Is there a gap in a qutrit chain with the move 11 ↔ 20?

Each site of an infinite chain has the states |0⟩, |1⟩, |2⟩, and H = Σhᵢ, where hᵢ acts on 2 consecutive sites as P₁ + P₂, with orthogonal projectors on
P₁: 3|11⟩ − 2|20⟩
P₂: the span of |01⟩, |10⟩
Bound Δ, the infimum of the positive spectrum over all finite defects and domain walls between zero-energy states.

All bounds are rounded outwards (lower ones down, upper ones up). The percentage width comes from the printed bounds.

The moves conserve the count N(1) + 2N(2). Up to period 3, the repeating patterns on which no term acts are 0, 2, 12 and 122.

Upper bounds. H maps a finite defect in such patterns only to other shapes and positions of it, and any positive level among these is at least Δ. A search of thousands of defects for low levels gave these examples:
- …000 2 000… and …000 11 000… form a closed class, which stays in place. On it 13H = [[4,−6], [−6,35]]. Here the lowest level is (39 − √1105)/26 ≤ 0.2215.
- …222 000… and …222 11 000… form a closed class, which stays in place. On it 13H = [[4,−6], [−6,22]]. Here the lowest level is (13 − 3√13)/13 ≤ 0.1680.
- …222 01 222…, …222 111 222… and …222 120 222… form a closed class, which stays in place. On it 13H = [[17,−6,0], [−6,18,−6], [0,−6,4]]. Here the lowest level is (13 − √133)/13 ≤ 0.112880.

On 3 sites, h₁+h₂ splits the strings on which it acts into connected classes:
001 (and 4 more with this spectrum): 1
010 (and 1 more with this spectrum): 2
011 020 (and 1 more with this spectrum): [[22,−6], [−6,4]]/13, characteristic polynomial 13x² − 26x + 4, eigenvalues (13 − 3√13)/13, (13 + 3√13)/13
111 120 201: [[18,−6,−6], [−6,4,0], [−6,0,17]]/13, characteristic polynomial (x − 1)(169x² − 338x + 36), eigenvalues (13 − √133)/13, 1, (13 + √133)/13
112 202 (and 1 more with this spectrum): [[9,−6], [−6,4]]/13, eigenvalues 0, 1

Lower bounds. Let εₘ be the least nonzero level of m consecutive terms with open ends. Terms more than 1 apart commute, so their products are ≥ 0, and ‖h‖ ≤ 1. Squaring the block and adding its translates, as Knabe did, then gives Δ ≥ (mεₘ − 1)/(m − 1), which no length below makes positive. Gosset and Mozgunov's weights j(m + 1 − j) on the terms give (ε₇ − 1/12) at m = 7. More flexibly, a semidefinite program makes Σᵢⱼhᵢhⱼ/(m − |i − j|) − γΣhᵢ/m + Y⊗1 − 1⊗Y ≥ 0 on the block, where Y acts on the excited states of m − 1 terms, within each class of strings that they connect. Over all translates Y cancels and only distant products are missing, so H² ≥ γH and Δ ≥ γ.
m | largest matrix | εₘ ≥ | in the class of | Gosset–Mozgunov | unknowns in Y | γ | seconds
2 | 3 | 0.1128 | 111 | none | 3 | fails (≈ −0.74) | 0.01
3 | 5 | 0.1128 | 1112 | none | 21 | 0.112879 | 0.08
4 | 8 | 0.1128 | 02111 | none | – | not run | 0.03
5 | 13 | 0.1128 | 002111 | none | – | not run | 0.09
6 | 21 | 0.1128 | 0002111 | 0.00586 | – | not run | 0.2
7 | 34 | 0.1128 | 00002111 | 0.0294 | – | not run | 0.7

What mattered at m = 3. Each version of that inequality is limited by a worst block state (uncertified), whose products at distance 0, 1, … add up to about the best γ, in units of its energy. With Y = 0 it has 25, 50, 25% of its energy on successive terms (averaged over degenerate states), whereas Y forces equal shares.
version | % of its energy in the leading parts of h | products by distance | γ
Y = 0 | P₁: 80, P₂: 20 | 1.000, −1.331, ≈0 | none
no products beyond distance 1 | P₁: 50, P₂: 50 | 1.000, −1.177 | none
full | P₁: 80, P₂: 20 | 1.000, −0.887, ≈0 | 0.112879

So 0.112879 ≤ Δ ≤ 0.112880, a width of under 0.001% of the upper bound.